Stability against breakup of an exciton on a neutral donor with hole mass 1 and electron mass 8

Four point charges move in continuous three-dimensional space, with H = Σ pᵢ²/2mᵢ + Σᵢ<ⱼ qᵢqⱼ/rᵢⱼ and ħ = 1. Particles 1 to 4 have charges +1, −1, −1, +1 and masses ∞, 8, 8, 1. E is the bottom of the spectrum, with identical particles symmetric in space. Labels such as 12 name groups of particles. Is there a bound state, and by how much?

All bounds are rounded outwards (lower ones down, upper ones up), with T and the required −V rounded up. Percentages come from the printed numbers and, except the first trial function's, are rounded down.

By the HVZ theorem the continuum starts at the lowest breakup into two fragments. A trial energy proves binding only against lower bounds on those. A fragment with no attraction counts as 0, and a pair with attraction −g/r and ν = 1/mᵢ + 1/mⱼ has −g²/(2ν). Triples are bounded below by a verified local energy (Barta) or by their pairs. Upper bounds come from Gaussians or from their own breakups. Rounded outwards:
12, 13: g = 1, ν = 0.125, energy −4
24, 34: g = 1, ν = 1.125, energy [−0.4445, −0.4444]
123: [−4.2440, −4.2219], at least 5.5% below its pair 12
124, 134: [−4.0065, −4.0000], not shown to be below its pair 12
234: [−0.4890, −0.4874], at least 9.6% below its pair 24

The breakups, up to symmetry, are:
fragments | their charges | energy
12 + 34 | 0, 0 | [−4.4445, −4.4444]
123 + 4 | −1, +1 | [−4.2440, −4.2219]
124 + 3 | +1, −1 | [−4.0065, −4.0000]
234 + 1 | −1, +1 | [−0.4890, −0.4874]
14 + 23 | +2, −2 | 0
The lowest is 12 + 34.

A first trial function is exp(−Σ aᵢⱼrᵢⱼ²), with a₁₂ = a₁₃ = 7.6, a₂₄ = a₃₄ = 0.11 and the rest zero. Its kinetic energy is (3/2)Σaν ≈ (3/2)(2 × 7.6 × 0.125 + 2 × 0.11 × 1.125) ≈ 3.22. Each ⟨1/r⟩ is √(8/(πΩ)), where Ω is the pair's resistance in a network of conductances aᵢⱼ: Ω₁₂ = Ω₁₃ = 0.1306, Ω₁₄ = 4.611, Ω₂₃ = 0.2594, Ω₂₄ = Ω₃₄ = 4.610. The potential energy is −2 × 4.416 + 0.7431 + 3.133 − 2 × 0.7432 ≈ −6.44. The total, about −3.22, is 28% short of −4.4445.

Sums of such Gaussians, symmetrized and with every aᵢⱼ locally optimized as a random search adds terms, under a growing cap on their widths, give in ball arithmetic the upper bounds U. Margins are relative, and rounded down.
Gaussians | U | margin below −4.4445 | seconds
1 | −3.94 | −11.4% | 0.01
3 | −4.49 | 1.02% | 0.04
8 | −4.63 | 4.17% | 0.2
20 | −4.6709 | 5.09% | 0.7
60 | −4.6804 | 5.30% | 1.8
200 | −4.6810 | 5.32% | 8.7

U first passes −4.4445 with three Gaussians. The system is bound, by at least 0.236. A separate splitting of H into triples gives E ≥ −5.058, so the binding energy is at most 0.614.

In the last trial state (⟨1/r⟩ is rounded so as to raise the energy, and ⟨r⟩ is uncertified):
pairs | qᵢqⱼ | ⟨1/r⟩ | ⟨r⟩ | ⟨r⟩ of the pair alone
12, 13 | −1 | 5.5027 | 0.332 | 0.188
14 | +1 | 0.85702 | 1.66 | –
23 | +1 | 2.5303 | 0.539 | –
24, 34 | −1 | 0.87185 | 1.67 | 1.69
Its potential energy is thus V ≤ −9.3617, and its kinetic energy is found to be T ≤ 17.085/m₂ + 17.085/m₃ + 0.40984/m₄. For other masses the same state, best dilated, gives E ≤ −V²/(4T). That proves binding if it's below each breakup whose fragments don't have opposite charges, since a 1/r tail binds any that do. For example:
change | T | E ≤ | those breakups ≥ | verdict
m₂ × 0.5 | 6.8168 | −3.214 | −4.400 (13 + 24) | undecided
m₂ × 0.9 | 4.9184 | −4.454 | −4.440 (13 + 24) | bound
m₂ × 1.1 | 4.4870 | −4.883 | −4.845 (12 + 34) | bound
m₂ × 2 | 3.6133 | −6.063 | −8.445 (12 + 34) | undecided
m₄ × 0.5 | 5.0910 | −4.303 | −4.236 (12 + 34) | bound
m₄ × 0.9 | 4.7267 | −4.635 | −4.405 (12 + 34) | bound
m₄ × 1.1 | 4.6439 | −4.718 | −4.484 (12 + 34) | bound
m₄ × 2 | 4.4762 | −4.894 | −4.800 (12 + 34) | bound
m₂ and m₃ × 0.5 | 8.9524 | −2.447 | −2.400 (12 + 34) | bound
m₂ and m₃ × 0.9 | 5.1557 | −4.249 | −4.040 (12 + 34) | bound
m₂ and m₃ × 1.1 | 4.2928 | −5.103 | −4.849 (12 + 34) | bound
m₂ and m₃ × 2 | 2.5455 | −8.607 | −8.471 (12 + 34) | bound
At the original masses it's enough that −V ≥ 9.1226 > √(4 × 4.6811 × 4.4445). The repulsions add up to at most 3.388 and can only raise thresholds, so they could all be 7.0% stronger.

Suppose that only one level of the trial state's symmetry lay below ρ = −4.4445, which isn't proved. With the state's variance of 0.421 and ρ − U ≥ 0.236, Temple's inequality would give E ≥ −4.681015 − 0.421/0.236 ≥ −6.47, no better than −5.058. A further calculation, which weights the residual by the inverse kinetic energy (Lehmann and Goerisch), would give −4.681683. Without the hypothesis, this shows only that some level lies between that value and ρ.